Order of two Bloch levels at Γ in a hexagonal lattice with space group P6₃cm

A particle in the infinite continuum has H = −∇² + V, with

V = 0.8 C₁ − 0.8 C₂
C₁ = [cos x + cos y + cos(x − y)] sin 2z
C₂ = [sin(2x − y) − sin(x − 2y) − sin(x + y)] cos z

The coordinates are the phases bᵢ·r of the cell's reciprocal basis, so ∇² = ∂x² + ∂x∂y + ∂y² + 0.25∂z², with energies in units of ħ²b₁²/2m. Reciprocal vectors G = (h, j, l) have integer entries, and |G|² = h² + hj + j² + 0.25l².

At Bloch vector k = (0, 0, 0), sector A is even under (x, y, z) → (−x + y, y, z + π), and odd under (−x, −x + y, z). Sector B is odd under (−x + y, y, z + π) and (x − y, −y, z). Bound their lowest levels, E_A and E_B, and Δ = E_B − E_A.

Bounds are rounded outwards (lower ones down, upper ones up). Percentages, and bounds on Δ for this V, come from the printed numbers.

Term by term V ≥ −(0.8×3 + 0.8×3) = −4.8, and subdividing the cell proves V ≥ v = −2.41.

Sector A has symmetrized waves of kinetic energy 1, 2, 2, …, of which nine are needed.

function | kinetic energy t | mean square
f₁ = sin x − sin y − sin(x − y) | 1 | 3/2
f₂ = [sin x − sin y − sin(x − y)] sin 2z | 2 | 3/4
f₃ = sin 2x − sin 2y − sin(2x − 2y) | 4 | 3/2
f₄ = [sin 2x − sin 2y − sin(2x − 2y)] sin 2z | 5 | 3/4
f₅ = [sin x − sin y − sin(x − y)] cos 4z | 5 | 3/4
f₆ = [cos(3x − 2y) − cos(3x − y) − cos(2x − 3y) + cos(2x + y) + cos(x − 3y) − cos(x + 2y)] cos z | 7.25 | 3/2
f₇ = [cos(3x − 2y) − cos(3x − y) − cos(2x − 3y) + cos(2x + y) + cos(x − 3y) − cos(x + 2y)] sin z | 7.25 | 3/2
f₈ = [sin 2x − sin 2y − sin(2x − 2y)] cos 4z | 8 | 3/4
f₉ = [cos(3x − 2y) − cos(3x − y) − cos(2x − 3y) + cos(2x + y) + cos(x − 3y) − cos(x + 2y)] sin 3z | 9.25 | 3/2

C₁f₁ = −f₂ + (1/2) f₄
C₂f₁ = (1/2) f₆
Vf₁ = −0.8 f₂ + 0.4 f₄ − 0.4 f₆
C₁f₂ = −(1/2) f₁ + (1/4) f₃ + (1/2) f₅ − (1/4) f₈
C₂f₂ = (1/4) f₇ + (1/4) f₉
Vf₂ = −0.4 f₁ + 0.2 f₃ + 0.4 f₅ − 0.2 f₇ − 0.2 f₈ − 0.2 f₉

So f₁ has energy θ = 1, and squared couplings (after normalization) w₂ = 0.8²/2 = 0.32, w₄ = 0.4²/2 = 0.08 and w₆ = 0.4² = 0.16. Orthogonal to f₁ and f₂, H ≥ t + v ≥ 2 − 2.41 = −0.41. So E = −0.42 is a lower bound if the Schur complement of H − E on f₁ and f₂ is nonnegative. Each other function lowers that by at most the product of its couplings over t + v − E, which leaves 3/2 × [[a, b], [b, c]], with
a = 1.42 − 0.08/3.01 − 0.16/5.26 ≥ 1.363
c = 1.21 − 0.04/2.01 − 0.08/3.01 − 0.04/5.26 − 0.02/6.01 − 0.04/7.26 ≥ 1.147
b = −0.4
As a > 0 and ac ≥ b², E_A ≥ −0.42. From above, f₁ + u f₂ has energy (1 − 0.8 u + u²)/(1 + 0.5 u²), and u = 0.64 gives E_A ≤ 0.75.

Sector B starts at t = 1, 1.25, 1.25, …, of which 21 are needed.

function | t | mean square
g₁ = cos x − cos(x − y) | 1 | 1
g₂ = sin x sin z − sin(x − y) sin z | 1.25 | 1/2
g₃ = sin x cos z − sin(x − y) cos z | 1.25 | 1/2
g₄ = sin y cos z | 1.25 | 1/4
g₅ = cos x cos 2z − cos(x − y) cos 2z | 2 | 1/2
g₆ = cos x sin 2z − cos(x − y) sin 2z | 2 | 1/2
g₇ = sin(x − 2y) sin z − sin(x + y) sin z | 3.25 | 1/2
g₈ = sin x sin 3z − sin(x − y) sin 3z | 3.25 | 1/2
g₉ = cos 2x − cos(2x − 2y) | 4 | 1
g₁₀ = cos(x − 2y) sin 2z − cos(x + y) sin 2z | 4 | 1/2
g₁₁ = sin 2x cos z − sin(2x − 2y) cos z | 4.25 | 1/2
g₁₂ = sin 2y sin z | 4.25 | 1/4
g₁₃ = sin 2y cos z | 4.25 | 1/4
g₁₄ = cos 2x cos 2z − cos(2x − 2y) cos 2z | 5 | 1/2
g₁₅ = cos 2x sin 2z − cos(2x − 2y) sin 2z | 5 | 1/2
g₁₆ = sin(x − 2y) sin 3z − sin(x + y) sin 3z | 5.25 | 1/2
g₁₇ = sin 2y sin 3z | 6.25 | 1/4
g₁₈ = cos(x − 3y) − cos(x + 2y) | 7 | 1
g₁₉ = sin(3x − 2y) cos z − sin(3x − y) cos z | 7.25 | 1/2
g₂₀ = sin(2x − 3y) cos z − sin(2x + y) cos z | 7.25 | 1/2
g₂₁ = cos(x − 3y) cos 2z − cos(x + 2y) cos 2z | 8 | 1/2

C₁g₁ = −(1/2) g₆ − (1/2) g₁₀ + (1/2) g₁₅
C₂g₁ = −(1/2) g₃ − g₄ + (1/2) g₁₁ + g₁₃ − (1/2) g₁₉ + (1/2) g₂₀
Vg₁ = 0.4 g₃ + 0.8 g₄ − 0.4 g₆ − 0.4 g₁₀ − 0.4 g₁₁ − 0.8 g₁₃ + 0.4 g₁₅ + 0.4 g₁₉ − 0.4 g₂₀
C₁g₄ = (1/4) g₂ − (1/4) g₇ + (1/4) g₈ + (1/4) g₁₂ − (1/4) g₁₆ + (1/4) g₁₇
C₂g₄ = −(1/4) g₁ − (1/4) g₅ − (1/4) g₉ − (1/4) g₁₄ − (1/4) g₁₈ − (1/4) g₂₁
Vg₄ = 0.2 g₁ + 0.2 g₂ + 0.2 g₅ − 0.2 g₇ + 0.2 g₈ + 0.2 g₉ + 0.2 g₁₂ + 0.2 g₁₄ − 0.2 g₁₆ + 0.2 g₁₇ + 0.2 g₁₈ + 0.2 g₂₁

Here θ = 1, and w₃ = 0.4²/2 = 0.08, w₄ = 0.8²/4 = 0.16, w₆ = 0.4²/2 = 0.08, w₁₀ = 0.4²/2 = 0.08, w₁₁ = 0.4²/2 = 0.08, w₁₃ = 0.8²/4 = 0.16, w₁₅ = 0.4²/2 = 0.08, w₁₉ = 0.4²/2 = 0.08 and w₂₀ = 0.4²/2 = 0.08. Keeping g₁ and g₄, with E = −1.21 below 1.25 − 2.41:
a = 2.21 − 0.08/0.05 − 0.08/0.8 − 0.08/2.8 − 0.24/3.05 − 0.08/3.8 − 0.16/6.05 ≥ 0.355
c = 0.615 − 0.02/0.05 − 0.02/0.8 − 0.04/2.05 − 0.04/2.8 − 0.01/3.05 − 0.02/3.8 − 0.02/4.05 − 0.01/5.05 − 0.04/5.8 − 0.02/6.8 ≥ 0.13
b = 0.2
As a > 0 and ac ≥ b², E_B ≥ −1.21. From above, g₁ + u g₄ has energy (1 + 0.4 u + 0.3125 u²)/(1 + 0.25 u²), and u = −1.5 gives E_B ≤ 0.71.

So far −1.96 ≤ Δ ≤ 1.13, which leaves the order open. Now let P project on a sector's n functions of least kinetic energy, listed above or not. Ritz's upper bound ignores the rest. Schur's lower bound keeps the couplings to them, but lowers V to −2.41 among them. Aronszajn's lowers W = V + 2.41 ≥ 0 to WP(PWP)⁻¹PW, and also bounds the second level, which Temple's inequality needs.

sector | n | Ritz (upper) | Schur | Aronszajn | Temple | (upper − best lower)/splitting | time
A | 1 | 1.00 | −0.62 | −0.50 | no bound | 451% | 4 ms
A | 3 | 0.746 | 0.642 | 0.648 | 0.397 | 29% | 4 ms
A | 8 | 0.718 | 0.681 | 0.683 | 0.589 | 11% | 5 ms
A | 18 | 0.69468 | 0.69422 | 0.69423 | 0.69087 | 0.14% | 5 ms
A | 40 | 0.694359 | 0.694309 | 0.694310 | 0.693747 | 0.015% | 8 ms
A | 91 | 0.69431634 | 0.69431613 | 0.69431613 | 0.69431184 | 6.3×10⁻⁵% | 19 ms
B | 1 | 1.00 | −1.28 | −1.18 | no bound | 656% | 4 ms
B | 5 | 0.60 | −0.56 | −0.47 | no bound | 322% | 5 ms
B | 14 | 0.53 | 0.20 | 0.24 | −3.69 | 87% | 6 ms
B | 31 | 0.401 | 0.342 | 0.346 | −0.421 | 17% | 9 ms
B | 71 | 0.3635 | 0.3613 | 0.3614 | 0.3070 | 0.63% | 19 ms
B | 162 | 0.361808 | 0.361748 | 0.361749 | 0.359194 | 0.018% | 64 ms
B | 264 | 0.3617578 | 0.3617556 | 0.3617556 | 0.3616257 | 0.00066% | 0.2 s

Hence −0.33256074 ≤ Δ ≤ −0.33255833, and B is lower. Among all the levels at this k (uncertified), E_A is band 9 and E_B is shared by bands 7 and 8.

First-order perturbation theory gives Δ = 0, missing the splitting. Second order gives 1 − 0.32/1 − 0.08/4 − 0.16/6.25 ≈ 0.634 for A, which is provably too low, by about 18% of |Δ|. For B it gives 1 − 0.24/0.25 − 0.08/1 − 0.08/3 − 0.24/3.25 − 0.08/4 − 0.16/6.25 ≈ −0.186, which is provably too low, by about 165% of |Δ|.

With λV in place of V, the two unrounded second-order sums predict Δ ≈ −0.8205 λ².

λ | predicted | certified Δ
−1 | −0.821 | [−0.333, −0.332]
0.25 | −0.0513 | [−0.0435, −0.0434]
0.5 | −0.205 | [−0.132, −0.131]
1 | −0.821 | [−0.333, −0.332]
2 | −3.28 | [−0.794, −0.793]
4 | −13.1 | [−1.93, −1.91]